Testing whether energies add for a Coulomb-plus-quadratic potential in two dimensions

(a) A particle in two dimensions has H = −∇² + V with V = r²/4 − 2/r (ħ²/2m = 1). E₀ is its lowest energy. The ground state has no node, so work among radial states. Here ∇²ψ = ψ″ + ψ′/r, with weight r. Let e₁ and e₂ be the corresponding energies with V replaced by V₁ = −2/r and by V₂ = r²/4. Prove or refute the claim E₀ ≥ e₁ + e₂.
(b) A particle in two dimensions has H = −∇² + V with V = r²/4 − 2/r (ħ²/2m = 1). E₀ is its lowest energy with angular momentum ℓ = 1. Writing ψ = re^(iθ)f(r) makes f a radial function in 4 dimensions, with ∇²f = f″ + 3f′/r and weight r³. Let e₁ and e₂ be the corresponding energies with V replaced by V₁ = −2/r and by V₂ = r²/4. Prove or refute the claim E₀ ≥ e₁ + e₂.
(c) A particle in two dimensions has H = −∇² + V with V = r²/4 − 2/r (ħ²/2m = 1). E₀ is its lowest energy with angular momentum ℓ = 2. Writing ψ = r²e^(2iθ)f(r) makes f a radial function in 6 dimensions, with ∇²f = f″ + 5f′/r and weight r⁵. Let e₁ and e₂ be the corresponding energies with V replaced by V₁ = −2/r and by V₂ = r²/4. Prove or refute the claim E₀ ≥ e₁ + e₂.

Bounds are rounded outwards (lower ones down, upper ones up). Percentages and bounds on e₁ + e₂ come from the rounded numbers as printed.

(a) Adding the two Hamiltonians counts the kinetic energy twice, so the claim is not automatic. For real W(r), integrating ‖ψ′ + Wψ‖² by parts gives H = A†A + U, with A = d/dr + W and U = V + div W − W², where div W = W′ + W/r (it is enough to treat ψ that vanish near r = 0). As A†A ≥ 0, H ≥ inf U, and a number lies under U if the difference can be written with no negative term.

For V₁. With W = a, U = −a² + (a − 2)/r, and inf U is largest near a = 2.00. For W = 2,
  div W = 2/r and W² = 4
  U = −4
so e₁ ≥ −4.

For V₂. With W = ar, U = (1/4 − a²)r² + 2a, and inf U is largest near a = 0.500. For W = r/2,
  div W = 1 and W² = r²/4
  U = 1
so e₂ ≥ 1.

For V. The state ψ = e^(−ar) has ⟨rⁿ⁺¹⟩/⟨rⁿ⟩ = (n + 2)/(2a), and kinetic energy a². So ⟨H⟩ = a² + 3/(8a²) − 4a, which has a minimum near a = 2.04, and a = 2 gives E₀ ≤ 4 + 3/32 − 8 = −125/32 < −3.90.

So E₀ ≤ −3.90 < −3.00 ≤ e₁ + e₂, and the claim is false. Numerically (uncertified) e₁ ≈ −4.000, e₂ ≈ 1.000 and E₀ ≈ −3.910, so the sum is off by 22% of the kinetic energy (4.17).

(b) For real W(r), integrating ‖f′ + Wf‖² by parts gives H = A†A + U, with A = d/dr + W and U = V + div W − W², where div W = W′ + 3W/r (it is enough to treat f that vanish near r = 0).

For V₁. With W = a, U = −a² + (3a − 2)/r, and inf U is largest near a = 0.667. For W = 2/3,
  div W = 2/r and W² = 4/9
  U = −4/9
so e₁ ≥ −4/9 > −0.45.

For V₂. With W = ar, U = (1/4 − a²)r² + 4a, and inf U is largest near a = 0.500. For W = r/2,
  div W = 2 and W² = r²/4
  U = 2
so e₂ ≥ 2.

For V. The state f = e^(−a²r²/2) has ⟨rⁿ⁺²⟩/⟨rⁿ⟩ = (n + 4)/(2a²) and ⟨r⟩ = 3√π/(4a), and kinetic energy 2a². So ⟨H⟩ = 2a² + 1/(2a²) − √π·a, which has a minimum near a = 0.850, and a = 4/5 gives E₀ ≤ 32/25 + 25/32 − 4√π/5 = 1649/800 − 4√π/5 < 0.65.

So E₀ ≤ 0.65 < 1.55 ≤ e₁ + e₂, and the claim is false. Numerically (uncertified) e₁ ≈ −0.444, e₂ ≈ 2.000 and E₀ ≈ 0.590, so the sum is off by 65% of the kinetic energy (1.49).

(c) For real W(r), integrating ‖f′ + Wf‖² by parts gives H = A†A + U, with A = d/dr + W and U = V + div W − W², where div W = W′ + 5W/r (it is enough to treat f that vanish near r = 0).

For V₁. With W = a, U = −a² + (5a − 2)/r, and inf U is largest near a = 0.400. For W = 2/5,
  div W = 2/r and W² = 4/25
  U = −4/25
so e₁ ≥ −4/25 = −0.16.

For V₂. With W = ar, U = (1/4 − a²)r² + 6a, and inf U is largest near a = 0.500. For W = r/2,
  div W = 3 and W² = r²/4
  U = 3
so e₂ ≥ 3.

For V. The state f = e^(−a²r²/2) has ⟨rⁿ⁺²⟩/⟨rⁿ⟩ = (n + 6)/(2a²) and ⟨r⟩ = 15√π/(16a), and kinetic energy 3a². So ⟨H⟩ = 3a² + 3/(4a²) − 3√π·a/4, which has a minimum near a = 0.770, and a = 3/4 gives E₀ ≤ 27/16 + 4/3 − 9√π/16 = 145/48 − 9√π/16 < 2.03.

So E₀ ≤ 2.03 < 2.84 ≤ e₁ + e₂, and the claim is false. Numerically (uncertified) e₁ ≈ −0.160, e₂ ≈ 3.000 and E₀ ≈ 2.011, so the sum is off by 46% of the kinetic energy (1.79).